Inner projections for two particles on a sphere around a magnetic monopole, with van der Waals repulsion

Two charged particles on a sphere that is pierced evenly by one flux quantum have H = ½(π₁² + π₂²) + V, with V = 20/r⁶ along the chord r, for unit radius. The π are kinetic momenta, every Landau level is kept, and there is no Zeeman term. E is the second level with total angular momentum 0, whose states are spatially antisymmetric.

Bounds are rounded outwards (lower ones down, upper ones up). Gaps come from the printed numbers.

Write the state as f(r) times the free state in the lowest Landau level. On f, H = 1/2 + K + V, and means ⟨…⟩ have the weight r³ on [0, 2]. Here Krᵏ = ¼k(k + 4) rᵏ − k(k + 2) rᵏ⁻², so Kr = −3/r + (5/4)r, Kr² = −8 + 3r² and Kr³ = −15r + (21/4)r³. Its levels are 0, 3, 8, 15, … ⟨Krᵏ⟩ = 0 and ⟨r⟩ = 8/5 give ⟨r⁻¹⟩ = 2/3, ⟨r²⟩ = 8/3, ⟨r³⟩ = 32/7, ⟨r⁴⟩ = 8, ⟨r⁵⟩ = 128/9, ⟨r⁶⟩ = 128/5, ⟨r⁷⟩ = 512/11, ⟨r⁸⟩ = 256/3, ⟨r⁹⟩ = 2048/13, ⟨r¹⁰⟩ = 2048/7, ⟨r¹¹⟩ = 8192/15 and ⟨r¹²⟩ = 1024.

Schwarz's inequality gives V ≥ |g⟩⟨g|/⟨g²/V⟩ for any g. Choosing g = (K − ε)f makes this weaker repulsion solvable: it lifts as many of K's levels above ε as the quadratic form G = ⟨fg⟩ + ⟨g²/V⟩ has negative directions. Try f = 1 − (3/8)r², with Kf = 3 − (9/8)r² and 1/V = r⁶/20:
⟨f²⟩ = ⟨1 − (3/4)r² + (9/64)r⁴⟩ = 1 − 2 + 9/8 = 1/8
⟨r⁶f²⟩ = ⟨r⁶ − (3/4)r⁸ + (9/64)r¹⁰⟩ = 128/5 − 64 + 288/7 = 96/35.
So G = (24/175)(ε − 3)² − (1/8)(ε − 3), negative from 3.000 to 3.911. Hence E − 1/2 ≥ 3.911.

At ε = 7.228, one of two levels must be lifted:
f = 1 − 3.961r + 4.637r² − 1.52r³
g = 11.883/r − 44.324 + 46.478858r − 19.605236r² + 3.00656r³
⟨fg⟩ ≈ −0.145939
⟨g²/V⟩ ≈ 0.145871.
G ≈ −0.000068 < 0, so E − 1/2 ≥ 7.228. Bazley's projection on 2, 3, 4, 8 and 16 of K's eigenfunctions gives 5.797, 7.122, 7.168, 7.3208 and 7.3232018.

Building f from the first n of 1, r, r², …, with Rayleigh–Ritz in r², r³, r⁴, …, encloses E − 1/2. Gaps are relative to V's shift of this level, about 4.32.
n | lower | upper | gap | time
3 | 6.07 | 7.71 | 38% | 10 ms
4 | 7.22 | 7.44 | 5.1% | 10 ms
6 | 7.315 | 7.341 | 0.60% | 20 ms
8 | 7.3210 | 7.3255 | 0.10% | 30 ms
12 | 7.323177 | 7.323246 | 0.0016% | 50 ms
16 | 7.3232037 | 7.3232091 | 0.00013% | 90 ms
24 | 7.3232063591 | 7.3232063671 | 1.9×10⁻⁷% | 0.19 s
So 7.8232063591 ≤ E ≤ 7.8232063671.